XY ring of six spins with a mode that stretches one bond and shortens another

With Pauli matrices X, Y, Z, and no cut-off on the quanta, whose energy is the unit,
H = h + a†a + gV(a + a†), g = 0.4,
h = 0.25(X₁X₂ + Y₁Y₂ + X₁X₆ + Y₁Y₆ + X₂X₃ + Y₂Y₃ + X₃X₄ + Y₃Y₄ + X₄X₅ + Y₄Y₅ + X₅X₆ + Y₅Y₆),
V = X₁X₆ + Y₁Y₆ − X₃X₄ − Y₃Y₄.
Enclose the lowest energy E.

Bounds, which may include a small safety margin, are rounded outwards (lower ones down, upper ones up). Gaps come from the printed numbers.

h has the lowest level −2.000. With |A|² = A†A, dropping |a + gV|² leaves h − 0.16V² ≥ −2.986, where
V² = 4 − 2(Z₁Z₆ + Z₃Z₄) − 2(X₁X₃X₄X₆ + X₁Y₃Y₄X₆ + Y₁X₃X₄Y₆ + Y₁Y₃Y₄Y₆).
The bound ignores the commutators
C = [h, V] = 0.5i(Z₁X₂Y₆ − Z₁Y₂X₆ − X₁Y₅Z₆ + Y₁X₅Z₆ − X₂Z₃Y₄ + Y₂Z₃X₄ + X₃Z₄Y₅ − Y₃Z₄X₅),
D = [V, C] = −X₁X₂ − Y₁Y₂ − X₂X₃ − Y₂Y₃ − X₄X₅ − Y₄Y₅ − X₅X₆ − Y₅Y₆,
C†C = 2 − 0.5(Z₁Z₅ + Z₂Z₄ + Z₂Z₆ + Z₃Z₅) + 0.5(X₁X₂X₅X₆ + X₁Y₂X₅Y₆ + Y₁X₂Y₅X₆ + Y₁Y₂Y₅Y₆ − X₁X₃Z₄Z₆ − Y₁Y₃Z₄Z₆ − Z₁Z₃X₄X₆ − Z₁Z₃Y₄Y₆ + X₂X₃X₄X₅ + X₂Y₃X₄Y₅ + Y₂X₃Y₄X₅ + Y₂Y₃Y₄Y₅) + 0.5(X₁X₂Z₃Y₄Y₅Z₆ − X₁Y₂Z₃X₄Y₅Z₆ − Y₁X₂Z₃Y₄X₅Z₆ + Y₁Y₂Z₃X₄X₅Z₆ + Z₁X₂X₃Z₄Y₅Y₆ − Z₁X₂Y₃Z₄X₅Y₆ − Z₁Y₂X₃Z₄Y₅X₆ + Z₁Y₂Y₃Z₄X₅X₆).

Eigenstates have ⟨[H, Va]⟩ = ⟨(C − V)a − gV²⟩ = 0. Adding cg times this and its adjoint turns the square into |a + g(1 − c)V − gcC|², and leaves h − g²[(1 + c²)V² − c(1 − c)D + c²C†C]. Its lowest level, a lower bound on E for any c, is at least −2.971 at c = 0.03, −2.964 at 0.05, −2.956 at 0.1, −2.963 at 0.15 and −2.985 at 0.2 (near the best of eleven values tried, 20 ms in all). For c = 0.1 the operator is
h − 0.1616V² + 0.0144D − 0.0016C†C = −0.6496 + 0.2356(X₁X₂ + Y₁Y₂ + X₂X₃ + Y₂Y₃ + X₄X₅ + Y₄Y₅ + X₅X₆ + Y₅Y₆) + 0.0008(Z₁Z₅ + Z₂Z₄ + Z₂Z₆ + Z₃Z₅) + 0.25(X₁X₆ + Y₁Y₆ + X₃X₄ + Y₃Y₄) + 0.3232(Z₁Z₆ + Z₃Z₄) − 0.0008(X₁X₂X₅X₆ + X₁Y₂X₅Y₆ + Y₁X₂Y₅X₆ + Y₁Y₂Y₅Y₆ − X₁X₃Z₄Z₆ − Y₁Y₃Z₄Z₆ − Z₁Z₃X₄X₆ − Z₁Z₃Y₄Y₆ + X₂X₃X₄X₅ + X₂Y₃X₄Y₅ + Y₂X₃Y₄X₅ + Y₂Y₃Y₄Y₅) + 0.3232(X₁X₃X₄X₆ + X₁Y₃Y₄X₆ + Y₁X₃X₄Y₆ + Y₁Y₃Y₄Y₆) − 0.0008(X₁X₂Z₃Y₄Y₅Z₆ − X₁Y₂Z₃X₄Y₅Z₆ − Y₁X₂Z₃Y₄X₅Z₆ + Y₁Y₂Z₃X₄X₅Z₆ + Z₁X₂X₃Z₄Y₅Y₆ − Z₁X₂Y₃Z₄X₅Y₆ − Z₁Y₂X₃Z₄Y₅X₆ + Z₁Y₂Y₃Z₄X₅X₆).

The adiabatic bound works with the coordinate q = (a + a†)/2 instead. The zero-point energy of an oscillator of frequency κ gives a†a ≥ (1 − κ²)q² − (1 − κ)/2, and what is left can be minimized at each q. The lowest level of h + 0.8qV is concave in q, so it lies above its chords, and its slope is at most 3.2 in size. At q = 0, ±0.25, …, ±2 it is at least −2.001, −2.109, −2.44, −2.963, −3.607, −4.314, −5.054, −5.812, −6.582. With κ = 0.1 the worst piece is −0.506 − 3.032q + 0.99q² − 0.45, at q ≈ 1.531, so E ≥ −3.278. A finer and wider grid gives −3.277 at κ = 0.1, and a coherent state at q = 1.5 gives E ≤ −2.803.

Ritz gives −2.244 with 1 quantum, −2.431 with 2, −2.711 with 4 and −2.8408 with 8. From below, E ≥ x if every 64×64 pivot Fₙ = h + n − x − (n + 1)g²VFₙ₊₁⁻¹V is positive, where a completed square shows Fₙ ≥ n/2 for large n. With that and Ritz at 23 quanta, E is in [−2.8439451, −2.8439450] (0.1 s). Relative to the shift from h's level (≈ 0.844) the gaps are 17% (square), 13% (commutator) and 51% (adiabatic).

uncertified means | h | V² | D | C†C
lowest level at c = 0 | −1.09 | 11.83 | 3.63 | 0.74
at c = 0.1 | −1.00 | 12.37 | 3.37 | 0.80
Ritz state, with ⟨a†a⟩ ≈ 2.1 | −0.69 | 13.70 | 2.35 | 1.96

As g varies, with the lower bounds on the left:
g | square | commutator (c) | adiabatic (κ) | E | coherent state
0.1 | −2.028 | −2.021 (0.25) | −2.031 (0.94) | [−2.014, −2.013] | −1.999
0.2 | −2.124 | −2.097 (0.25) | −2.129 (0.75) | [−2.064, −2.063] | −1.999
0.3 | −2.356 | −2.306 (0.2) | −2.404 (0.3) | [−2.206, −2.205] | −1.999
0.4 | −2.986 | −2.956 (0.1) | −3.277 (0.1) | [−2.844, −2.843] | −2.803
0.6 | −5.897 | −5.891 (0.03) | −6.345 (0.05) | [−5.860, −5.859] | −5.854
0.8 | −10.311 | −10.309 (0.01) | −10.792 (0) | [−10.293, −10.292] | −10.287